Ground state of 7 logarithmic charges on the real line beside 1 fixed charge

7 classical unit charges move on the real line, with the pair energy −ln|x − x′|. Each also has the energy U(x) = x²/2 − 2x − (3/2) ln|x|, from a displaced harmonic trap and a charge 3/2 fixed at 0. Find the lowest energy E₀, and how many charges lie on each side of 0.

Bounds, including the cost of any other n, are rounded outwards (lower ones down, upper ones up). Gaps come from the printed bounds.

With the order fixed, and the number n of charges left of 0, every term is convex, so the energy lies above its tangent plane and a stationary point is that sector's minimum. Following Stieltjes, let y = Π(x − x_i). The force on x_i from the other mobile charges is y″/(2y′), and must equal U′ = x − 2 − (3/2)/x. So xy″ + (−2x² + 4x + 3)y′ vanishes at all 7 zeros of y, and is a multiple of y. The leading power fixes the factor as −14x + λ, with λ still free.

Moving −14xy to the left leaves a tridiagonal eigenvalue problem for λ:
1 ↦ 14x
x ↦ 12x² + 4x + 3
x² ↦ 10x³ + 8x² + 8x
x³ ↦ 8x⁴ + 12x³ + 15x²
x⁴ ↦ 6x⁵ + 16x⁴ + 24x³
x⁵ ↦ 4x⁶ + 20x⁵ + 35x⁴
x⁶ ↦ 2x⁷ + 24x⁶ + 48x⁵
x⁷ ↦ 28x⁷ + 63x⁶
The leading minors of λ minus this matrix, by the three-term recursion, are
λ
λ² − 4λ − 42
λ³ − 12λ² − 106λ + 336
λ⁴ − 24λ³ − 112λ² + 2208λ + 2268
λ⁵ − 40λ⁴ + 80λ³ + 6304λ² − 12708λ − 100800
λ⁶ − 60λ⁵ + 670λ⁴ + 9744λ³ − 115268λ² − 310320λ + 1539720
λ⁷ − 84λ⁶ + 1918λ⁵ + 1344λ⁴ − 364484λ³ + 1245744λ² + 11427336λ − 17599680
λ⁸ − 112λ⁷ + 4144λ⁶ − 44800λ⁵ − 486536λ⁴ + 10223552λ³ − 8929728λ² − 298464768λ + 298786320

The last has 8 real roots. Each gives a y with a different n, as isolating its zeros in interval arithmetic shows, so every sector is covered. Σx and E use the unrounded zeros.
λ | Σx | zeros | n | E, at least
−11.404 | 19.702 | 0.673, 1.348, 2.036, 2.739, 3.471, 4.259, 5.177 | 0 | −23.6251
−5.326 | 16.663 | −1.08, 1.005, 1.773, 2.525, 3.29, 4.105, 5.045 | 1 | −24.698973
1.004 | 13.498 | −1.448, −0.635, 1.418, 2.261, 3.078, 3.928, 4.896 | 2 | −23.1926
8.08 | 9.96 | −1.745, −0.978, −0.405, 1.877, 2.796, 3.703, 4.711 | 3 | −19.0768
16.019 | 5.99 | −2.01, −1.27, −0.705, −0.28, 2.378, 3.401, 4.475 | 4 | −12.1504
24.783 | 1.609 | −2.254, −1.533, −0.975, −0.533, −0.206, 2.952, 4.158 | 5 | −2.1693
34.308 | −3.154 | −2.482, −1.777, −1.225, −0.776, −0.419, −0.16, 3.684 | 6 | 11.1391
44.536 | −8.268 | −2.697, −2.004, −1.459, −1.006, −0.634, −0.34, −0.129 | 7 | 28.1235
Each sector attains its E, so −24.698973 ≤ E₀ ≤ −24.698972, with n = 1. Any other n costs at least 1.0 more. For n = 1, y ≈ x⁷ − 16.66x⁶ + 106.4x⁵ − 315.9x⁴ + 376.5x³ + 105.8x² − 588.1x + 331.3.

Cluster bounds, for comparison. Averaging over all subsets of m charges, E is 42/(m(m − 1)) times the mean energy of a subset in the weaker field tU, with t = (m − 1)/6. The same equation gives a subset's minimum. The last column is the gap per pair, relative to the unit coupling.
m | t | best positions | minimum | factor | lower bound | gap
2 | 1/6 | 1.245, 4.308 | −1.71456 | 21 | −36.006 | 54%
3 | 1/3 | 0.986, 2.729, 4.675 | −4.34023 | 7 | −30.382 | 27%
4 | 1/2 | −1.037, 1.625, 3.072, 4.628 | −8.06512 | 7/2 | −28.228 | 17%
5 | 2/3 | −1.058, 1.32, 2.433, 3.558, 4.817 | −12.74123 | 21/10 | −26.757 | 9.8%
6 | 5/6 | −1.071, 1.132, 2.04, 2.937, 3.877, 4.947 | −18.29434 | 7/5 | −25.613 | 4.4%